The ³F terms of h⁴ with Coulomb repulsion in a trap: a test of Hund's first rule by pair counting

Four electrons occupy the 22 states of one l = 5 shell, without spin–orbit coupling. With n_λ the number of pairs of orbital angular momentum λ,
H = 100 n₀ + 45 n₁ + 33 n₂ + 9 n₃ + 3 n₄ − 12 n₅ − 12 n₆ − 21 n₇ − 12 n₈ − 16 n₉ + 29 n₁₀,
scaled and rounded from Coulomb repulsion between nodeless oscillator orbitals, less its monopole part. Bound E, the lowest of the eight ³F terms, and compare it with the term that Hund's rules pick.

Bounds are rounded outwards (lower ones down, upper ones up), the certificate's collected terms down, and the distance to Hund's term up. Gaps and percentages come from the printed numbers.

Hund's term ⁵T occurs once and contains the determinant with m = 5, 4, 3, 2 up. That has n₅ = 7/13, n₇ ≈ 1.70 and n₉ = 64/17, so, from the unrounded numbers, E(⁵T) ≈ −102.33.

Minimizing ⟨H⟩ over mean n_λ ≥ 0, under conditions that every state obeys, bounds E from below. Of the 6 pairs, spin 1 makes Y = n₁ + n₃ + n₅ + n₇ + n₉ = S(S + 1)/2 + 3·4·2/8 = 4 triplets. L = 3 fixes X = 2 n₁ + 6 n₂ + 12 n₃ + 20 n₄ + 30 n₅ + 42 n₆ + 56 n₇ + 72 n₈ + 90 n₉ + 110 n₁₀ at 12 + 4·2·30 = 252. So E ≥ −88.7, at n₅ = 28/13, n₆ = 2 and n₇ = 24/13. The squares of the charge and spin multipoles of rank k ≤ 10 can't be negative: G_k = 4 + 2 Σ R_k n_λ ≥ 0 and G′_k = 12 + 2 (Σ_(λ odd) − 3 Σ_(λ even)) R_k n_λ ≥ 0, with the 6j symbol R_k = 11(−1)^λ{5 5 λ; 5 5 k}. With v particles unpaired (the seniority), the quasi-spin Casimir gives n₀ = (4 − v)(20 − v)/44. The levels divide into 1 with v = 2 and 7 with v = 4, so n₀ ≤ 9/11.

Each step imposes the violated condition that raises the bound most. Bounds come from the unrounded minima.
1. G₂ = 4 + (390 n₀ + 351 n₁ + 277 n₂ + 176 n₃ + 60 n₄ − 55 n₅ − 149 n₆ − 198 n₇ − 174 n₈ − 45 n₉ + 225 n₁₀)/195 is −2/195 there. Imposing G₂ ≥ 0 gives E ≥ −88.6, at n₅ ≈ 2.16, n₆ = 2, n₇ ≈ 1.83 and n₉ ≈ 0.00588.
Now all 20 hold. For a certificate, subtract the conditions with rounded multipliers, collect terms, and give all 6 pairs the lowest coefficient:
H ≥ H − 9.6 G₂ + 5.5 (Y − 4) + 0.075 (X − 252)
≥ −79.30 + 80.80 n₀ + 33.37 n₁ + 19.81 n₂ + 6.73 n₃ + 1.54 n₄ − 1.55 n₅ − 1.52 n₆ − 1.56 n₇ + 1.96 n₈ − 1.54 n₉ + 26.17 n₁₀
≥ −79.30 − 6·1.56 ≥ −88.7. The unrounded certificate, which isn't printed, proves the stronger −88.6.

The best ³F vector in 106 determinants, with n_λ ≈ 0.001, 0.003, 0.06, 0.38, 0.58, 1.73, 1.06, 1.53, 0.29, 0.35, 0.005, gives E ≤ −67.3. Its excess of 21.4 over −88.7 comes from the certificate's terms (multiplier times value in the unrounded state), led by 9.6·1.42 for G₂ (64%), 8.29·0.385 for n₃ (15%), 3.1·0.581 for n₄ (8%), 21.37·0.0574 for n₂ (6%) and 3.52·0.294 for n₈ (5%). The linear program (3 ms) leaves a gap of 61% of 35.1, that vector's distance to ⁵T. For O cubic in the fermion operators, O†O + OO† ≥ 0 has no three-body part. These T1 and T2 conditions (0.2 s) raise the bound to −80.4 (gap 37%).
So 21.9 ≤ E − E(⁵T) ≤ 35.1, with the lower bound from the run with T1 and T2, whose own certificate isn't printed. The ³F terms obey Hund's first rule, as the sum rules already show.

Lower and upper bounds on the lowest term of each of these types, measured from ⁵T:
term | how many | linear program | + T1, T2 | at most
³P | 5 | 17.1 | 22.9 | 33.2
³D | 4 | 15.7 | 22.5 | 35.6
³F | 8 | 13.7 | 21.9 | 35.1
³G | 7 | 13.1 | 21.1 | 35.9
³H | 10 | 12.4 | 20.2 | 38.9
³I | 8 | 11.5 | 19.1 | 35.0
³K | 10 | 10.4 | 17.8 | 33.7
³L | 8 | 9.2 | 16.4 | 36.0
³M | 9 | 7.9 | 14.9 | 29.0